A ladder of bounds on the lowest ¹Σg⁺, ³Σu⁺ and ¹Σu⁺ levels of Li₂⁴⁺ beside a charge −1/2 (line, R = 0.6 bohr)

Two electrons move in the continuum around fixed point charges: Li(1), X and Li(2) lie on a line in that order, with spacing R, where R = 0.6. In atomic units Ĥ = h₁ + h₂ + 1/r₁₂, with h = −∇²/2 − 3/r_Li(1) + (1/2)/r_X − 3/r_Li(2). Energies omit the Coulomb energy among the centres, −2·(3/2)/0.6 + 9/1.2 = 2.5. The point group is D∞h, of whose rotations about the z axis only multiples of 45° are used to sort the states. In each of the sectors ¹Σg⁺ (totally symmetric), ³Σu⁺ (transforming like z) and ¹Σu⁺, the levels are E₀ ≤ E₁ ≤ …, with each multiplet counted once. Enclose E₀.

Bounds are rounded outwards (lower ones and ρ down, upper ones up). Percentage gaps come from the printed numbers.

The simplest bound drops the negative charge, which only repels the electrons, and unites the other centres. With the hydrogen-like g_A = −∇²/2 − 6/r_A, h ≥ (1/2)g_Li(1) + (1/2)g_Li(2), so dropping the electrons' own repulsion and filling each g's shells gives at least −36 for singlets (1s²) and −22.5 for triplets (1s 2s). The states of h below −0.78 are counted by the eigenvalues above 1 of its Birman–Schwinger kernel. Expanding that in 1950 Sturmians, with a bound on the rest, shows that eigenvalue number 30 is at most 0.969, so there are only 29: 5×σg + 4×σu + 4×πu + 2×πg + 2×δg + δu + φu. Gaussian orbitals |i⟩ approximate those, and 2×σg + πg + σu + πu more allow for correlation. Bounds on their residuals prove h ≥ Σ eᵢ|i⟩⟨i| − 0.78(1 − P), where P projects on all 36. These are the main ones used below, with their radius about the centre of |charge|, their mean inverse distance from each kind of centre (which shows where they sit) and their e:

orbital | √⟨r²⟩ | ⟨1/r_Li(1)⟩ | ⟨1/r_X⟩ | e
1σg | 0.764 | 1.90 | 1.71 | −6.640
1σu | 0.866 | 2.00 | 1.39 | −5.599
2σg | 1.91 | 0.71 | 0.71 | −2.325
3σg | 1.6 | 0.84 | 0.86 | −2.012
2σu | 2.2 | 0.67 | 0.58 | −1.938
3σu | 4.2 | 0.35 | 0.33 | −1.029

¹Σg⁺ has 7·8/2 (σg⊗σg) + 5·6/2 (σu⊗σu) + 5·6/2 (πu⊗πu) + 3·4/2 (πg⊗πg) + 2·3/2 (δg⊗δg) + 1·2/2 (δu⊗δu) + 1·2/2 (φu⊗φu) = 69 configurations. ³Σu⁺ has 7·5 (σg⊗σu) + 5·3 (πu⊗πg) + 2·1 (δg⊗δu) = 52 configurations. ¹Σu⁺ has 7·5 (σg⊗σu) + 5·3 (πu⊗πg) + 2·1 (δg⊗δu) = 52 configurations. Without repulsion a configuration has its bare energy, the sum of its e. A state with an electron outside P is only known to lie above −6.640 − 0.78 = −7.420, a ceiling on every bound from these orbitals. Bazley's projection restores part of the repulsion: by Cauchy–Schwarz, 1/r₁₂ is at least the operator that is (Q r₁₂ Q)⁻¹ on a set Q of configurations and 0 elsewhere, so that replacement lowers every level.

Alone in Q, a configuration is lifted by 1/⟨r₁₂⟩, which is less than its true ⟨1/r₁₂⟩, while the others stay at their bare energies. The lowest few are:

sector | configuration | bare | ⟨r₁₂⟩ | bare + 1/⟨r₁₂⟩ | ⟨1/r₁₂⟩
¹Σg⁺ | (1σg)² | −6.640 − 6.640 = −13.280 | 0.9787 | −12.26 | 1.40
¹Σg⁺ | (1σu)² | −5.599 − 5.599 = −11.198 | 1.087 | −10.28 | 1.39
¹Σg⁺ | 1σg 2σg | −6.640 − 2.325 = −8.965 | 1.908 | −8.44 | 0.699
¹Σg⁺ | 1σg 3σg | −6.640 − 2.012 = −8.652 | 1.634 | −8.04 | 0.851
³Σu⁺ | 1σg 1σu | −6.640 − 5.599 = −12.239 | 1.365 | −11.51 | 0.812
³Σu⁺ | 1σg 2σu | −6.640 − 1.938 = −8.578 | 2.183 | −8.12 | 0.547
³Σu⁺ | 1σu 2σg | −5.599 − 2.325 = −7.924 | 1.968 | −7.42 | 0.606
³Σu⁺ | 1σg 3σu | −6.640 − 1.029 = −7.669 | 3.980 | −7.42 | 0.314
¹Σu⁺ | 1σg 1σu | −6.640 − 5.599 = −12.239 | 0.7136 | −10.84 | 1.91
¹Σu⁺ | 1σg 2σu | −6.640 − 1.938 = −8.578 | 2.171 | −8.12 | 0.619
¹Σu⁺ | 1σu 2σg | −5.599 − 2.325 = −7.924 | 1.946 | −7.41 | 0.674
¹Σu⁺ | 1σg 3σu | −6.640 − 1.029 = −7.669 | 3.977 | −7.42 | 0.337

With Q made of all configurations of the lowest orbitals (34 s in all), each sector's first two levels are bounded as follows:

orbitals | size of Q in ¹Σg⁺ | E₀ ≥ | E₁ ≥ | size of Q in ³Σu⁺ | E₀ ≥ | E₁ ≥ | size of Q in ¹Σu⁺ | E₀ ≥ | E₁ ≥
1 | 1 | −12.259 | −11.198 | 0 | −12.239 | −8.578 | 0 | −12.239 | −8.578
2 | 2 | −12.203 | −10.120 | 1 | −11.507 | −8.578 | 1 | −10.838 | −8.578
4 | 3 | −12.197 | −10.118 | 1 | −11.507 | −8.578 | 1 | −10.838 | −8.578
5 | 5 | −12.178 | −10.116 | 2 | −11.500 | −8.578 | 2 | −10.827 | −8.578
7 | 10 | −12.173 | −10.074 | 6 | −11.487 | −8.111 | 6 | −10.788 | −8.098
13 | 14 | −12.171 | −10.073 | 8 | −11.486 | −8.109 | 8 | −10.784 | −8.096
17 | 30 | −12.164 | −10.059 | 22 | −11.481 | −8.098 | 22 | −10.769 | −8.083
29 | 43 | −12.163 | −10.058 | 30 | −11.481 | −8.098 | 30 | −10.767 | −8.083
31 | 56 | −12.132 | −10.009 | 38 | −11.461 | −8.094 | 38 | −10.724 | −8.078
36 | 69 | −12.109 | −9.940 | 52 | −11.451 | −8.076 | 52 | −10.632 | −8.053

For a normalized ψ of K symmetrized correlated Gaussians, λ = ⟨Ĥ⟩ is an upper bound and r = (Ĥ − λ)ψ is the residual. If λ < ρ ≤ E₁, then (Ĥ − E₀)(Ĥ − ρ) ≥ 0, which gives Temple's E₀ ≥ λ − ‖r‖²/(ρ − λ). Even with half its kinetic energy, h is certified to stay above −11.5. So with T the electrons' kinetic energy and any s > 0, Ĥ + c ≥ (T + s)/2 for c = 23 + s/2. Dividing the product by Ĥ + c discounts the residual's short wavelengths, and gives the weighted bound E₀ ≥ λ − μ(ρ + c)/(ρ − λ) for a certified μ ≥ 2⟨r|(T + s)⁻¹|r⟩. Both norms are rounded up far enough to cover the rounding of λ.

¹Σg⁺ has ρ = −9.94, s = 5 and c = 25.5:

K | λ | ‖r‖² | μ | Temple's bound | weighted bound | seconds
2 | −11.746 | 39.6 | 0.541 | −33.7 | −16.408 | 0.05
4 | −11.966 | 27.6 | 0.190 | −25.6 | −13.426 | 0.1
8 | −12.035 | 16.5 | 0.0516 | −19.92 | −12.419 | 0.2
16 | −12.0535 | 10.2 | 0.00902 | −16.88 | −12.1200 | 0.4
32 | −12.05673 | 3.20 | 0.000743 | −13.57 | −12.06220 | 1.3
64 | −12.056989 | 1.18 | 5.23×10⁻⁵ | −12.615 | −12.057374 | 3.5
128 | −12.0570067 | 0.516 | 4.18×10⁻⁶ | −12.301 | −12.0570375 | 11

In the last row ρ − λ = 2.1170067, so the weighted bound subtracts 4.18×10⁻⁶·15.56/2.1170067 ≤ 0.0000308.

³Σu⁺ has ρ = −8.076, s = 5 and c = 25.5:

K | λ | ‖r‖² | μ | Temple's bound | weighted bound | seconds
2 | −11.234 | 45.1 | 0.428 | −25.6 | −13.596 | 0.04
4 | −11.383 | 29.2 | 0.113 | −20.22 | −11.979 | 0.07
8 | −11.426 | 14.1 | 0.0252 | −15.64 | −11.558 | 0.2
16 | −11.4354 | 7.72 | 0.00370 | −13.74 | −11.4546 | 0.3
32 | −11.43680 | 2.85 | 0.000347 | −12.285 | −11.43860 | 0.9
64 | −11.436928 | 0.797 | 2.00×10⁻⁵ | −11.675 | −11.437032 | 3.0
128 | −11.4369347 | 0.483 | 2.35×10⁻⁶ | −11.581 | −11.4369469 | 10

In the last row ρ − λ = 3.3609347, so the weighted bound subtracts 2.35×10⁻⁶·17.424/3.3609347 ≤ 0.0000122.

¹Σu⁺ has ρ = −8.053, s = 5 and c = 25.5:

K | λ | ‖r‖² | μ | Temple's bound | weighted bound | seconds
4 | −10.397 | 25.7 | 0.148 | −21.4 | −11.499 | 0.08
8 | −10.452 | 13.7 | 0.0395 | −16.17 | −10.740 | 0.2
16 | −10.4686 | 7.96 | 0.00739 | −13.77 | −10.5220 | 0.4
32 | −10.47140 | 3.66 | 0.000894 | −11.99 | −10.47785 | 1.1
64 | −10.471718 | 1.12 | 6.66×10⁻⁵ | −10.935 | −10.472199 | 3.8
128 | −10.4717409 | 0.469 | 7.33×10⁻⁶ | −10.666 | −10.4717938 | 13
256 | −10.47174301 | 0.311 | 1.37×10⁻⁶ | −10.601 | −10.47175290 | 45

In the last row ρ − λ = 2.41874301, so the weighted bound subtracts 1.37×10⁻⁶·17.447/2.41874301 ≤ 0.00000989.

Here are the lower bounds together. In brackets is each one's gap to the best upper bound, relative to the ionization energy (the ion's ground energy, from a separate trial function, less this level's upper bound: −6.638 + 12.057 = 5.419 for ¹Σg⁺, −6.638 + 11.436 = 4.798 for ³Σu⁺, −6.638 + 10.471 = 3.833 for ¹Σu⁺).

method | ¹Σg⁺ | ³Σu⁺ | ¹Σu⁺
united positive centres | −36 (442%) | −22.5 (231%) | −36 (666%)
bare | −13.280 (23%) | −12.239 (17%) | −12.239 (46%)
Bazley, one configuration | −12.259 (3.7%) | −11.507 (1.5%) | −10.838 (9.6%)
Bazley, 36 orbitals | −12.109 (0.96%) | −11.451 (0.29%) | −10.632 (4.2%)
Temple | −12.301 (4.5%) | −11.581 (3.0%) | −10.601 (3.4%)
weighted | −12.0570375 (0.00057%) | −11.4369469 (0.00025%) | −10.47175290 (0.00026%)
E₀ ∈ | [−12.0570375, −12.0570067] | [−11.4369469, −11.4369347] | [−10.47175290, −10.47174301]

³Σu⁺ − ¹Σg⁺ is in [0.6200598, 0.6201028], and the first row whose bound on ³Σu⁺ proves that order is "Bazley, one configuration". ¹Σu⁺ − ¹Σg⁺ is in [1.58525380, 1.58529449], and the first row whose bound on ¹Σu⁺ proves that order is "Bazley, one configuration". The lowest triplet is ³Σu⁺, as the same methods give ³Πu ≥ −8.717, ³Σg⁺ ≥ −8.406, ³Πg ≥ −7.869 and at least −7.699 in every other sector. The last trial functions have these means, which are not bounds (Σ runs over the electrons, and equivalent centres are averaged):

state | kinetic energy | r₁₂ | 1/r₁₂ | Σ1/r_Li(1) | Σ1/r_X
¹Σg⁺ | 7.561 | 1.17 | 1.079 | 3.723 | 3.284
³Σu⁺ | 9.424 | 1.40 | 0.787 | 3.861 | 3.032
¹Σu⁺ | 8.020 | 0.833 | 1.620 | 3.602 | 2.999